Rydberg blockade on a 27-site patch of the honeycomb lattice, at detuning Δ = 0

27 atoms sit on a triangular grid of spacing 1 (dots are empty):
   .   1   .   2   .   .   .
 .   .   3   4   .   5   .
   .   6   .   7   8   .   9
10   .  11  12   .  13  14
  15  16   .  17  18   .   .
19   .  20  21   .  22  23
   .   .   .  24  25   .   .
 .   .   .  26   .  27   .
A radius of 2.3 blockades 107 pairs. No such pair may be doubly excited. In units of half the Rabi frequency, H = −Σ σˣᵢ − Δk on the allowed configurations, where k counts excited atoms and Δ = 0. Bound the lowest energy E₀.

Bounds, including those on Hψ/ψ, ⟨k⟩ and the cliques' levels, are rounded outwards (lower ones down, upper ones up). Widths come from the printed bounds.

Keeping the blockade only inside the cliques {1,2}, {3,4,6,7,11,12}, {5,8,9,13,14}, {10,15,16,19}, {17,18,21,22,24,25}, {20,26}, {23,27} enlarges the space, which can only lower the energy. Each clique is then a superatom whose drive grows as √size, with lowest level −√6 > −2.45, −√5 > −2.237, −√4 = −2 and −√2 > −1.415, so E₀ ≥ −2×2.45 − 2.237 − 2 − 3×1.415 = −13.382.

Off-diagonal elements are ≤ 0, so E₀ ≥ min Hψ/ψ for any ψ > 0 (Barta). The N(k) configurations with k excitations leave at most F(k) atoms free to be excited. Take ψ = 0.51ᵏ. Then Hψ/ψ (last column) is lowest for an excited set that leaves the most free:
k | N | such a set | its free atoms | F | −k/0.51 − 0.51F ≥
0 | 1 | {} | {1…27} | 27 | −13.77
1 | 27 | {1} | {5,7…27} | 22 | −13.19
2 | 244 | {1,9} | {7,10,11,12,15…27} | 17 | −12.6
3 | 917 | {9,23,26} | {1,2,3,4,6,7,10,11,12,15,16,17,19} | 13 | −12.52
4 | 1425 | {2,6,9,19} | {17,18,21…27} | 9 | −12.44
5 | 789 | {9,17,19,23,26} | {1,2,3,4,6} | 5 | −12.36
6 | 115 | {2,6,9,17,19,23} | {26} | 1 | −12.28
7 | 1 | {2,6,9,17,19,23,26} | {} | 0 | −13.73
So this ψ gives E₀ ≥ −13.77. From above, ψ = 0.4ᵏ weights the rows by N×0.16ᵏ, mostly k = 0 (6.1%), k = 1 (26.4%), k = 2 (38.2%), k = 3 (23.0%) and k = 4 (5.7%). The unrounded weights give ⟨k⟩ ≥ 1.973, so E₀ ≤ −(2/0.4)⟨k⟩ ≤ −9.86.

Now let ψ be any function of k. Barta gives E₀ ≥ −12.56 if every ratio r(k) = ψ(k+1)/ψ(k) has F(k)r(k) ≤ 12.56 − k/r(k−1). Rounding each down:
  r(0) = 12.56/27 → 0.4651
  r(1) = (12.56 − 1/0.4651)/22 → 0.4731
  r(2) = (12.56 − 2/0.4731)/17 → 0.4901
  r(3) = (12.56 − 3/0.4901)/13 → 0.4952
  r(4) = (12.56 − 4/0.4952)/9 → 0.498
  r(5) = (12.56 − 5/0.498)/5 → 0.5039
  r(6) = (12.56 − 6/0.5039)/1 → 0.6528
and finally 12.56 − 7/0.6528 ≈ 1.8 ≥ 0. This is a tridiagonal eigenproblem with squared off-diagonals (k+1)F(k) = 27, 44, 51, 52, 45, 30, 7. Rayleigh's upper bound replaces F(k) by its mean (k+1)N(k+1)/N(k), giving 27, 2²×244/27 ≈ 36.1, 3²×917/244 ≈ 33.8, 4²×1425/917 ≈ 24.9, 5²×789/1425 ≈ 13.8, 6²×115/789 ≈ 5.25, 7²×1/115 ≈ 0.426.

Barta's and Rayleigh's bounds, each optimized separately, with parameters counted after symmetry and widths relative to the 10.1723 that driving provably gains:
  ψ(k), from the two tridiagonal eigenvalues (7 parameters): [−12.5570, −9.9027], 26%
  a factor per excited atom (27 parameters, 0.3 s): [−12.5532, −10.1188], 24%
  × a function of k (33 parameters, 0.7 s): [−11.3610, −10.1322], 12%
  × a factor per free atom (59 parameters, 2 s): [−10.4004, −10.1699], 2.3%
  eigenvector (all 3519 configurations): [−10.1724, −10.1723]

Elsewhere ψ(k) gives [−5.42, −4.89] at Δ = −4, [−20.29, −15.66] at Δ = 2 and [−140.36, −140.02] at Δ = 20. For large Δ the ends approach −7Δ − 7/Δ and −7Δ − 0.426/Δ.